How much frustration a ferromagnet on a modulated simple cubic lattice survives, J = (J₁, −1, −0.5, −0.25)

Spins 1/2 sit on an infinite simple cubic lattice with a periodic pattern of couplings. Its 3D cell has four sites (A1 to A4), and A1(1,0,0) is A1 shifted by (1,0,0) cells. Each cell's twelve bonds form four symmetry classes:
class 1, J₁ > 0: A1–A1(1,0,0), A2–A2(1,0,0), A3–A3(0,1,0), A4–A4(0,1,0) (making chains)
class 2, J₂ = −1: A1–A1(0,1,0), A2–A2(0,1,0), A3–A3(1,0,0), A4–A4(1,0,0) (making chains)
class 3, J₃ = −0.5: A1–A2, A3–A4 (making dimers)
class 4, J₄ = −0.25: A1–A4(0,0,−1), A2–A3 (making dimers)
H = Σ J Sᵢ·Sⱼ counts each bond once, with ħ = 1. Bound J₁*, the largest J₁ at which the fully polarized state is a ground state.

Bounds are rounded outwards (lower ones down, upper ones up). Gaps and percentages come from the printed bounds.

Let p₁, p₂, p₃, p₄ average the singlet projector Π = 1/4 − S·S by class. A cell's energy exceeds the polarized state's by −4J₁p₁ + 4p₂ + p₃ + 0.5 p₄. Three spins obey aΠ₁₂ + bΠ₂₃ ≥ Π₁₃/(1/a + 1/b) for a, b > 0, like conductances in series. The path A1–A4(0,0,−1)–A4(1,0,−1)–A1(1,0,0) spans a class-1 bond. Sharing each ferromagnetic coupling among that path's symmetry copies gives 1 to its one class-2 bond and 1/16 to each of its two class-4 bonds. So J₁* ≥ 1/(1 + 2 × 16) = 1/33.

To test a magnon, tilt the spins by small angles proportional to u = 1, 1, 12, 12 on A1, A2, A3, A4, changing sign with each step along the second axis. A bond's Π is then proportional to (Δu)², and by class Σ(Δu)² is 2 × 24² = 1152, 2 × 2² = 8, 0 and 2 × 11² = 242. So J₁* ≤ (8 + 0.25 × 242)/1152 = 137/2304 < 0.060.

Each of these optimized states lies below the polarized one for J₁ over its entry, by interval arithmetic.
state | J₁* ≤
one magnon, with Bloch phases (0°, 180°, 0°) per cell | 0.059
16 unentangled spins, repeated by (2,0,0) (0,2,0) (0,0,1), with p₁ = 0.50 | 0.060
A search for compact bound states of two, three or four magnons found none that beats one magnon.

Spread the coefficients of −4J₁p₁ + 4p₂ + p₃ + 0.5 p₄ over a cluster to make an operator W, perhaps with added terms whose weights cancel over equivalent places. If W ≥ 0, then summing its symmetry copies shows that no state lies below the polarized one, so J₁* ≥ J₁. Here are five of 38 clusters tried with tuned weights, each the best trade-off of bound and simplicity in its size range, except IV, picked as a weaker contrast:
I, a square with two of its 16 neighbours: A1, A1(1,0,0), A4(1,0,−1), A4(0,0,−1), A2, A2(1,0,0)
II, a hexagon with four of its 20 neighbours: A1, A1(1,0,0), A1(1,1,0), A4(1,1,−1), A4(0,1,−1), A4(0,0,−1), A1(0,1,0), A4(1,0,−1), A2, A3(0,0,−1)
III, a hexagon with six of its 20 neighbours: A1, A1(1,0,0), A1(1,1,0), A4(1,1,−1), A4(0,1,−1), A4(0,0,−1), A1(0,1,0), A4(1,0,−1), A2, A3(0,0,−1), A2(1,0,0), A3(0,1,−1)
IV, a class-4 bond with its ten neighbours: A1, A4(0,0,−1), A2, A3(0,0,−1), A1(0,1,0), A1(0,−1,0), A4(1,0,−1), A4(−1,0,−1), A1(1,0,0), A1(−1,0,0), A4(0,1,−1), A4(0,−1,−1)
V, a hexagon with eight of its 20 neighbours: A1, A1(1,0,0), A1(1,1,0), A4(1,1,−1), A4(0,1,−1), A4(0,0,−1), A1(0,1,0), A4(1,0,−1), A2, A3(0,0,−1), A2(1,0,0), A3(0,1,−1), A2(1,1,0), A3(1,1,−1)
The table has the best J₁ at which a search by Newton's method certified each, to 0.001, with the number of free weights in brackets.
cluster | sites | equal weights | tuned weights | added pair terms | added four-site terms | gap relative to 0.059 | seconds
I | 6 | 0.026 | 0.030 (1) | none free | none free | 49% | 0.2
II | 10 | 0.042 | 0.042 (4) | 0.042 (10) | 0.042 (86) | 29% | 2
III | 12 | 0.042 | 0.043 (6) | 0.043 (19) | not run | 27% | 2
IV | 12 | 0.019 | 0.030 (1) | 0.044 (3) | not run | 25% | 1
V | 14 | 0.043 | 0.045 (8) | 0.045 (32) | not run | 24% | 30

At J₁ = 0.045, number the sites of V from 1 to 14 and share out these weights evenly:
Π, class 1, total −0.18: −0.1 over 1–2, 5–6; −0.08 over 3–7, 4–8; 0 over 9–11, 10–12
Π, class 2, total 4: 2.17 over 1–7, 6–8; 1.89 over 2–3, 4–5; −0.06 over 11–13, 12–14
Π, class 3, total 1: 0.33 over 1–9, 6–10; 0.33 over 2–11, 5–12; 0.34 over 3–13, 4–14
Π, class 4, total 0.5: 0.14 over 1–6; 0.25 over 2–8, 5–7; 0.11 over 3–4
Interval Cholesky factorization proves W ≥ 0.00026 outside the polarized multiplet, where it vanishes, so J₁* ≥ 0.045.

So 0.045 ≤ J₁* ≤ 0.059. Cluster V closes 51% of the distance from 1/33 to 0.059. No state tried beats the single magnon's 0.059, but the bounds leave room for one.